Two-photon Rabi model with a Kerr term: bounds on ⟨a†a⟩

A doublet (σz = ±1, σ₊ = σ₋† = |↑⟩⟨↓|) couples to an untruncated oscillator a. In units of a's quantum,
H = a†a + 0.1σz + 0.1a†²a² + 0.4(a² + a†²)(σ₊ + σ₋).
Enclose ⟨a†a⟩ in the lowest of the states that H connects to |0,↓⟩ (no quanta).

Bounds are rounded outwards (lower ones down, upper ones up), and pivots are rounded down. Widths come from the printed numbers.

a²σ₊ annihilates |0,↓⟩, and a†²σ₊ and a†²σ₋ alternately generate |0,↓⟩, |2,↑⟩, |4,↓⟩, |6,↑⟩, |8,↓⟩, …. In this chain d(n) = ⟨n|H|n⟩ and β(n) = ⟨n−1|H|n⟩², counting sites from 0.
|4j,↓⟩: d(2j) = 4j − 0.1 + 0.1(4j)(4j−1) = 1.6j² + 3.6j − 0.1, β(2j) = 0.16(4j)(4j−1).
|4j+2,↑⟩: d(2j+1) = (4j+2) + 0.1 + 0.1(4j+2)(4j+1) = 1.6j² + 5.2j + 2.3, β(2j+1) = 0.16(4j+2)(4j+1).
Thus d = −0.1, 2.3, 5.1, 9.1, 13.5, 19.1, 25.1, 32.3, … and β = 0, 0.32, 1.92, 4.8, 8.96, 14.4, 21.12, 29.12, ….

The lowest state is a trial state for H + εa†a, whose lowest level therefore obeys E(ε) ≤ E(0) + ε⟨a†a⟩. So E(0) is needed from above, and E(±ε) from below. The state ψ = (200, −53, 15, −4, 1) has Σψ² = 43051 and Σdψ² = −4000 + 6460.7 + 1147.5 + 145.6 + 13.5 = 3767.3, and the links subtract 2(10600√0.32 + 795√1.92 + 60√4.8 + 4√8.96) ≥ 14482.5, so ⟨H⟩ ≤ (3767.3 − 14482.5)/43051 ≤ −0.2488. Its own value of a†a, (5618 + 900 + 96 + 8)/43051 ≈ 0.154, is no bound.

For ε = 0.05, d(2j) = 1.6j² + 3.8j − 0.1 and d(2j+1) = 1.6j² + 5.4j + 2.4. For any weight q > 0, a link can lower the energy by at most qψ(n)² + (β/q)ψ(n−1)², by a completed square. So H ≥ diag R, with R(n) = d(n) − q(n) − β(n+1)/q(n+1) and q(0) = 0. The weights q(2j) = 4j and q(2j+1) = 4j+2 give
R(2j) = 1.6j² + 3.8j − 0.1 − 4j − 0.16(4j+1) = 1.6j² − 0.84j − 0.26,
R(2j+1) = 1.6j² + 5.4j + 2.4 − (4j+2) − 0.16(4j+3) = 1.6j² + 0.76j − 0.08.
Beyond site 4, R(n) ≥ R(5) = 7.84 ≥ x = −0.2419, so there the pivots of H − x, eliminated inwards by p(n) = d(n) − x − β(n+1)/p(n+1), are at least q(n). From q(5) = 10, rounding down:
p(4): 14.1419 − 14.4/10 → 12.7019
p(3): 9.6419 − 8.96/12.7019 → 8.9364
p(2): 5.5419 − 4.8/8.9364 → 5.0047
p(1): 2.6419 − 1.92/5.0047 → 2.2582
p(0): 0.1419 − 0.32/2.2582 → 0.0001
All are positive, so E(0.05) ≥ −0.2419.

For ε = −0.05, d(2j) = 1.6j² + 3.4j − 0.1 and d(2j+1) = 1.6j² + 5j + 2.2. The same q gives R(2j) = 1.6j² − 1.24j − 0.26 and R(2j+1) = 1.6j² + 0.36j − 0.28. Beyond site 4, R(n) ≥ R(5) = 6.84 ≥ x = −0.2572, and from q(5) = 10:
p(4): 13.3572 − 14.4/10 → 11.9172
p(3): 9.0572 − 8.96/11.9172 → 8.3053
p(2): 5.1572 − 4.8/8.3053 → 4.5792
p(1): 2.4572 − 1.92/4.5792 → 2.0379
p(0): 0.1572 − 0.32/2.0379 → 0.0001
So E(−0.05) ≥ −0.2572.

Hence ⟨a†a⟩ ≥ (−0.2419 + 0.2488)/0.05 = 0.138 and ⟨a†a⟩ ≤ (−0.2488 + 0.2572)/0.05 = 0.168. With more digits in the energies, and ⟨a†a⟩ ≈ 0.153 as the scale:
last site kept | ε | lower | upper | width/⟨a†a⟩
2 | ±0.1 | 0.09 | 0.22 | 0.85
2 | ±0.01 | −0.26 | 0.57 | 5.4
2 | ±0.001 | −3.89 | 4.20 | 53
4 | ±0.1 | 0.137 | 0.172 | 0.23
4 | ±0.01 | 0.1484 | 0.1571 | 0.057
4 | ±0.001 | 0.126 | 0.180 | 0.35
8 | ±0.1 | 0.137 | 0.172 | 0.23
8 | ±0.01 | 0.1510 | 0.1544 | 0.022
8 | ±0.001 | 0.15250 | 0.15285 | 0.0023

The curvature −E″(0) ≈ 0.33 adds about 0.33|ε| to the width at small ε, while errors in the energies are divided by |ε|. From the row with last site 8 and ε = ±0.001, 0.15250 ≤ ⟨a†a⟩ ≤ 0.15285.